Bound states of a tree with two attractive vertices and two leads

The wires are AC, CE, CF, GI of length 1; AB, CD, EG, GH of length 2. Half-infinite leads start at A and D. A continuous ψ has the energy ∫ψ′² + Σαψ(vertex)², with α = −1 at E; α = −1/2 at F; α = 0 at B, H and I; α = 1 at D and G; α = 3 at A and C. Count the levels λ = −κ² below the continuum, and bound them.

Bounds on λ and κ are rounded outwards (lower ones down, upper ones up).

For given vertex values, named after the vertices, the least energy is approached with ψ linear on the wires and nearly constant on the leads:

9A²/2 + B²/2 + 13C²/2 + 3D²/2 + E²/2 + F²/2 + 3G² + H²/2 + I² − AB − 2AC − CD − 2CE − 2CF − EG − GH − 2GI
= (1/2)(B − A)² + 4(A − C/4)² + (3/2)(D − C/3)² + (1/2)(F − 2C)² + (49/12)(C − 12E/49)² + (25/98)(E − 49G/25)² + (1/2)(H − G)² + (38/25)(G − 25I/38)² + (13/38)I².

No square is negative, so nothing lies below zero.

Cutting every wire at its midpoint lowers all levels, and forcing ψ = 0 at a vertex's neighbours raises the lowest. Either way, each attractive vertex is left at the centre of a star, whose κ solves one equation.

vertex | cut star | pinned star
E | κ[tanh(κ/2) + tanh(κ)] = 1, κ ≤ 0.888 | unbound: Σ1/ℓ = 3/2 ≥ 1
F | κ[tanh(κ/2)] = 1/2, κ ≤ 1.044 | unbound: Σ1/ℓ = 1 ≥ 1/2

So the stars only exclude levels below −1.09.

With R the inverse of the zero-energy form's matrix, changing one α by −1/Rᵥᵥ makes that form singular, and a level passes through zero.

vertex | α | Rᵥᵥ | the count becomes
A | 3 | 4/13 | 1 for α < −1/4
B | 0 | 30/13 | 1 for α < −13/30 ≈ −0.433
C | 3 | 12/13 | 1 for α < 23/12 ≈ 1.92
D | 1 | 10/13 | 1 for α < −3/10 ≈ −0.300
E | −1 | 147/13 | 1 for α < −160/147 ≈ −1.09
F | −1/2 | 74/13 | 1 for α < −25/37 ≈ −0.676
G | 1 | 25/13 | 1 for α < 12/25 ≈ 0.480
H | 0 | 51/13 | 1 for α < −13/51 ≈ −0.255
I | 0 | 38/13 | 1 for α < −13/38 ≈ −0.342